An exciton in a square quantum well in a magnetic field

An electron and a hole with m_h/m_e = 4 lie between hard walls at z = 0 and 0.5. With p their relative momentum in the plane and r their distance, H = ½(p + A)² − 0.4∂²/∂z_e² − 0.1∂²/∂z_h² − 1/r, and A = 0.25(−y, x), in effective atomic units. In the continuum, enclose E, the lowest level with L_z = 0 that is even about the midplane, measured from 2π² + 0.25.

Bounds are rounded outwards (lower ones down, upper ones up), with the costs Δ rounded down, and θ and the lowest K up. Percentages come from the printed bounds, and the one after “at most” is rounded up.

With ρ the distance in the plane, 1/r ≤ 1/ρ, and dropping the diamagnetic term gives the two-dimensional level n = 1/2, E ≥ −2 − 0.25, the last term being B(L_z − 1)/2.

Subband n is sin(nπz/0.5). The next six pairs of electron and hole subbands of even parity, (1, 3), (2, 2), (1, 5), (2, 4), (3, 1) and (3, 3), cost 8/5, 3, 24/5, 27/5, 32/5 and 8 times 2π² more than the lowest, or at least Δ = 31.5, 59.2, 94.7, 106, 126 and 157. Hydrogen's ground state and the diamagnetic inequality give ⟨1/r⟩ ≤ √(2⟨K⟩) for the whole kinetic energy K. The ratio of that bound to K's excess over the threshold falls as K grows. So in the higher subbands it is greatest at their lowest K, about 51.6, where it's √103.2/31.5 ≤ θ = 0.33. So 0.67Δ is left after the attraction. Let V(ρ) be the elements of 1/r from the lowest subband, with V₁ the diagonal one. Keeping that subband alone, the planar well of depth V₁ bounds E from above. Completing a square with each higher subband's remaining cost gives the deeper well W = V₁ + ΣV²/(0.67Δ), which bounds it from below. The table shows three of the V. Its W sums five, unrounded, and charges the rest of the variance to the sixth Δ.
ρ | 1/ρ | V₁ | V to (1, 3) | V to (2, 2) | V to (1, 5) | variance of 1/r | W | 0.83/ρ + 0.34 + 0.03125ρ²
0.02 | 50.0 | 16.0 | −3.3 | 6.4 | −0.069 | 160 | 18.7 | 41.8
0.03 | 33.3 | 13.7 | −2.6 | 4.9 | −0.067 | 78 | 15.1 | 28.0
0.05 | 20.0 | 10.8 | −1.7 | 3.2 | −0.063 | 27 | 11.4 | 16.9
0.09 | 11.1 | 7.76 | −0.92 | 1.7 | −0.052 | 5.8 | 7.90 | 9.56
0.1 | 10.0 | 7.26 | −0.80 | 1.5 | −0.050 | 4.3 | 7.36 | 8.64
0.2 | 5.00 | 4.37 | −0.26 | 0.46 | −0.027 | 0.37 | 4.38 | 4.49
0.4 | 2.50 | 2.39 | −0.055 | 0.096 | −0.0081 | 0.015 | 2.39 | 2.42
0.6 | 1.67 | 1.63 | −0.019 | 0.033 | −0.0031 | 0.0018 | 1.63 | 1.73
1 | 1.00 | 0.992 | −0.0045 | 0.0077 | −7.9e-4 | 1.0e-4 | 0.992 | 1.20
2 | 0.500 | 0.499 | −5.9e-4 | 0.0010 | −1.1e-4 | 1.7e-6 | 0.499 | 0.880
The last column is proved to exceed W, so E ≥ −0.25 − 0.34 − 0.83²/(2·0.5²) ≥ −1.97. The mean squared separation along z is 0.25·(1/6 − 1/π²) ≈ 0.01634, so far out V₁ ≈ 1/ρ − 0.00817/ρ³.

Fine staircases put V₁'s level between −1.5466 and −1.5422, so E ≤ −1.5422. All the V² add up to the variance of 1/r in the lowest subband, so W's sum can stop after a few terms, with the remainder charged to the next Δ:
terms | next Δ | lower | gap/binding | seconds
0 | 31.5 | −1.6190 | 5.0% | 0.8
1 | 59.2 | −1.5865 | 2.9% | 0.7
2 | 94.7 | −1.5771 | 2.3% | 0.7
3 | 106 | −1.5755 | 2.2% | 0.6
5 | 157 | −1.5715 | 1.9% | 0.7
So one subband misses at most 1.9% of the binding energy, which is taken at the upper bound. The staircases' own error is 15% of the last gap.

The one-subband state has ⟨ρ⟩ ≈ 0.668 and ⟨V₁⟩ ≈ 2.30, and ⟨V²⟩/Δ is 0.11/31.5 ≈ 0.0035 for (1, 3), 0.39/59.2 ≈ 0.0066 for (2, 2), 2.7e-4/94.7 ≈ 2.9e-6 for (1, 5), 0.039/106 ≈ 3.7e-4 for (2, 4) and 0.11/126 ≈ 8.7e-4 for (3, 1) (uncertified).

Scaling the width, with each E measured from its own subband:
width | θ | lower | upper | gap/binding
0.15 | 0.097 | −1.91637 | −1.91126 | 0.27%
0.3 | 0.2 | −1.7312 | −1.7182 | 0.76%
0.4 | 0.26 | −1.6421 | −1.6221 | 1.2%
0.5 | 0.33 | −1.5715 | −1.5422 | 1.9%
0.6 | 0.39 | −1.5149 | −1.4741 | 2.8%